Consistent marginals for the spin-(½, 1, ½) Heisenberg chain of linked triangles with a field along z

Each cell n ∈ ℤ has spins aₙ, bₙ and cₙ of lengths ½, 1 and ½ (ħ = 1), and

H = Σₙ [aₙ·bₙ + bₙ·cₙ + aₙ·cₙ + 0.5 cₙ·aₙ₊₁ − aᶻₙ − bᶻₙ − cᶻₙ].

Bound the ground-state energy per cell, e, by requiring a cluster's density matrix to look translation invariant.

Gaps and percentages come from the printed, rounded numbers, unless stated otherwise.

On the consecutive sites a₁, b₁, c₁, a₂, b₂, c₂, a₃, b₃ (written a₁…b₃), sharing each term equally among its copies gives

K = (1/3) (a₁·b₁ + a₂·b₂ + a₃·b₃) + (1/2) (b₁·c₁ + b₂·c₂ + a₁·c₁ + a₂·c₂) + (1/4) (c₁·a₂ + c₂·a₃) − (1/3) (aᶻ₁ + aᶻ₂ + aᶻ₃ + bᶻ₁ + bᶻ₂ + bᶻ₃) − (1/2) (cᶻ₁ + cᶻ₂),

whose translates add up to H. The lowest sectors of K begin at −1.980 for total Sᶻ = ½ (179 states), −2.017 for 3/2 (136) and −2.0543 for 5/2 (77). So e ≥ −2.0543 (bounds are verified and rounded outwards). Averaged over translations, the true state has the same reduced density matrix (marginal) on a₁…b₂ and a₂…b₃, and minimizing ⟨K⟩ under that condition raises the bound to −1.8839. To see what matters, each row below requires one more operator to have the same mean on all its copies in the cluster. Each was picked for its gain and simplicity, from up to 13 tried at that step.

operator | copies' means in the previous optimal density matrix | e ≥ | part of the full gain so far | lost if only this row is dropped (from unrounded values)
aᶻₙ(bᶻₙ)² | 0.33, 0.29, −0.30 | −1.9663 | 52% | 0.3%
aˣₙbˣₙ + aʸₙbʸₙ | −0.02, −0.001, −0.42 | −1.9588 | 56% | 0.1%
bᶻₙ | 0.48, 0.49, 0.83 | −1.9162 | 81% | 22%
aₙ·cₙ | −0.29, −0.10 | −1.9121 | 83% | 2%
cₙ·aₙ₊₁ | −0.32, −0.45 | −1.9083 | 86% | 8%
aᶻₙ | 0.06, −0.01, 0.09 | −1.9048 | 88% | 9%
aₙ·bₙ | −0.490, −0.474, −0.538 | −1.8926 | 95% | 7%

The multipliers of these conditions add terms that cancel between translates. Rounded, they give the certificate

K′ = 0.26 a₁·b₁ + 0.7 a₂·b₂ + 0.04 a₃·b₃ + 0.5 b₁·c₁ + 0.5 b₂·c₂ + 0.44 a₁·c₁ + 0.56 a₂·c₂ + 0.42 c₁·a₂ + 0.08 c₂·a₃ − 0.24 aᶻ₁ − 0.72 aᶻ₂ − 0.04 aᶻ₃ − 0.38 bᶻ₁ − 0.6 bᶻ₂ − 0.02 bᶻ₃ − 0.5 cᶻ₁ − 0.5 cᶻ₂ + 0.02 aᶻ₂(bᶻ₂)² − 0.02 aᶻ₃(bᶻ₃)² + 0.08 (aˣ₁bˣ₁ + aʸ₁bʸ₁) − 0.08 (aˣ₂bˣ₂ + aʸ₂bʸ₂).

The lowest sectors of K′ begin at −1.890 for total Sᶻ = ½, −1.894 for 3/2 and −1.89744 for 5/2. So e ≥ −1.8975. The last row's −1.8926 uses the multipliers before rounding, and the full −1.8839 uses all the conditions, in separate certificates.

Matrix-product states of bond dimension χ give e ≤ −1.844 (χ = 2), −1.8739 (χ = 4), −1.8773 (χ = 8), −1.8778 (χ = 16) and −1.8779 (χ = 32). The best product state found has −1.3750, so the correlation energy is about 0.5029. The table's three lower bounds impose no condition, equal means for the terms of H, and equal marginals. The gap from the third to −1.8779 is given relative to the correlation energy.

best cluster tried of each length | states | no condition | terms of H | marginals | gap | time
a₁…a₂ | 24 | −2.193 | −2.037 | −2.037 | 32% | 0.03 s
a₁…b₂ | 72 | −2.170 | −1.958 | −1.952 | 15% | 0.05 s
a₁…c₂ | 144 | −1.979 | −1.897 | −1.894 | 3.2% | 0.08 s
a₁…a₃ | 288 | −2.101 | −1.896 | −1.890 | 2.4% | 0.2 s
a₁…b₃ | 864 | −2.0543 | −1.894 | −1.8839 | 1.2% | 2 s

Hence −1.8839 ≤ e ≤ −1.8779. The lower bound comes from the marginals on a₁…b₃, by a separate certificate that is not printed. On a₁…b₃, operators outside H close 63% of the gap left at −1.894.

uncertified mean (a selection) | optimum on 8 spins | trial state
aₙ·bₙ | −0.506 | −0.501
bₙ·cₙ | −0.514 | −0.501
aₙ·cₙ | 0.052 | 0.032
cₙ·aₙ₊₁ | −0.368 | −0.356
aᶻₙ | 0.071 | 0.067
bᶻₙ | 0.592 | 0.597
cᶻₙ | 0.067 | 0.067
aᶻₙ(bᶻₙ)² | −0.050 | −0.049

The optimum has entropy 1.60 bits on a₁…b₃ but 2.06 on a₁…b₂, a drop that no translation-invariant state can have.

With coefficient g on O = aᶻₙ + bᶻₙ + cᶻₙ, equal marginals within a₁…b₃ and freshly optimized trial states with χ ≤ 16 give:

g | e ≥ | e ≤ | product state | gap | ⟨O⟩ at the optimum | in the trial state
−0.25 | −1.77648 | −1.77635 | −0.90625 | 0.015% | 0.00004 | 0.000
−0.5 | −1.77650 | −1.77635 | −1.00000 | 0.019% | 0.0001 | 0.000
−1 | −1.8839 | −1.8778 | −1.3750 | 1.2% | 0.731 | 0.730
−1.5 | −2.3595 | −2.3499 | −1.9583 | 2.5% | 1.000 | 1.000
−2 | −2.904 | −2.888 | −2.708 | 8.9% | 1.236 | 1.238